Quenched free energy of a disordered hard-core gas on a chain

No two neighbouring sites of an infinite chain may both be occupied. A step adds a site, with weight u if occupied or v if empty. Steps are independently of type A with (u, v) = (1, 2) or B with (u, v) = (2, 1), equally likely. Bound γ = lim ⟨ln Z⟩/N = −βf per step.

Bounds are rounded outwards (lower ones down, upper ones up), and the gaps between them come from the printed numbers.

The state is the last site, empty or occupied. From the old state (row) to the new (column), the transfer matrices are A = [2 1; 2 0] and B = [1 2; 1 0].

By Jensen, averaging Z itself bounds γ from above: (1/2)A + (1/2)B = [3 3; 3 0]/2 has the characteristic polynomial 4λ² − 6λ − 9 and top eigenvalue (3 + 3√5)/4 ≈ 2.4271, so γ ≤ 0.8867. Multiplying each type's matrix by some c > 0 only adds ⟨ln c⟩ to γ, but can improve this annealed bound (Morita). Annealing shifts the types' frequencies to 0.575 and 0.425, and c = (3, 4) counters that. It gives [10 11; 10 0]/2, with eigenvalue (5 + 3√15)/2 ≈ 8.3095, and subtracting (1/2) ln 3 + (1/2) ln 4 leaves γ ≤ 0.8750. Such weights on runs of 2, 3 and 4 steps give 0.874259, 0.874175 and 0.8741616. From below, ln Z is convex in the entries' logarithms, so each entry may be replaced by its geometric mean: [1.4142 1.4142; 1.4142 0] has eigenvalue 2.2882, and γ ≥ 0.8277.

End the product of matrices with the column e = (2, 1), which doesn't change γ. A step M after the k steps W multiplies Z by a weighted mean of the ratios of WMe's components to We's, whatever came earlier. So the mean logarithms of the least and greatest ratio bound γ.
k = 0: Ae = (5, 4): 5/2 to 4; Be = (4, 2): 2. So (1/2) ln(5/2) + (1/2) ln 2 ≤ γ ≤ (1/2) ln 4 + (1/2) ln 2, or 0.804 ≤ γ ≤ 1.040.
k = 1: AAe = (14, 10): 5/2 to 14/5; ABe = (10, 8): 2; BAe = (13, 5): 5/2 to 13/4; BBe = (8, 4): 2. So (1/2) ln(5/2) + (1/2) ln 2 ≤ γ ≤ (1/4) ln(14/5) + (1/2) ln 2 + (1/4) ln(13/4), or 0.804 ≤ γ ≤ 0.899.
k = 2: AAAe = (38, 28): 19/7 to 14/5; AABe = (28, 20): 2; ABAe = (31, 26): 31/10 to 13/4; ABBe = (20, 16): 2; BAAe = (34, 14): 34/13 to 14/5; BABe = (26, 10): 2; BBAe = (23, 13): 23/8 to 13/4; BBBe = (16, 8): 2. So 0.864 ≤ γ ≤ 0.899.
k = 3: AAAAe = (104, 76): 19/7 to 52/19; AAABe = (76, 56): 2; AABAe = (88, 62): 31/10 to 22/7; AABBe = (56, 40): 2; ABAAe = (82, 68): 34/13 to 82/31; ABABe = (62, 52): 2; ABBAe = (59, 46): 23/8 to 59/20; ABBBe = (40, 32): 2; BAAAe = (94, 38): 19/7 to 47/17; BAABe = (68, 28): 2; BABAe = (83, 31): 31/10 to 83/26; BABBe = (52, 20): 2; BBAAe = (62, 34): 34/13 to 62/23; BBABe = (46, 26): 2; BBBAe = (49, 23): 23/8 to 49/16; BBBBe = (32, 16): 2. So 0.864 ≤ γ ≤ 0.878.

Gaps are relative to the plain annealed bound's excess over the last row's midpoint, 0.0125.
k | sequences | γ ≥ | γ ≤ | gap | time
3 | 16 | 0.864 | 0.878 | 112% | <0.01 s
4 | 32 | 0.8729 | 0.8776 | 38% | <0.01 s
5 | 64 | 0.8729 | 0.8747 | 14% | <0.01 s
6 | 128 | 0.87399 | 0.87462 | 5.0% | <0.01 s
7 | 256 | 0.87399 | 0.87423 | 1.9% | <0.01 s
8 | 512 | 0.874136 | 0.874221 | 0.68% | <0.01 s
10 | 2,048 | 0.874156 | 0.874168 | 0.096% | 0.01 s
12 | 8,192 | 0.8741588 | 0.8741604 | 0.013% | 0.03 s
14 | 32,768 | 0.87415919 | 0.87415941 | 0.0018% | 0.1 s

The periodic chain AB = [3 4; 2 4] grows at 0.9260 per step, above γ. Long pure stretches, with eigenvalues 1 + √3 and 2, give 0.8491, below γ.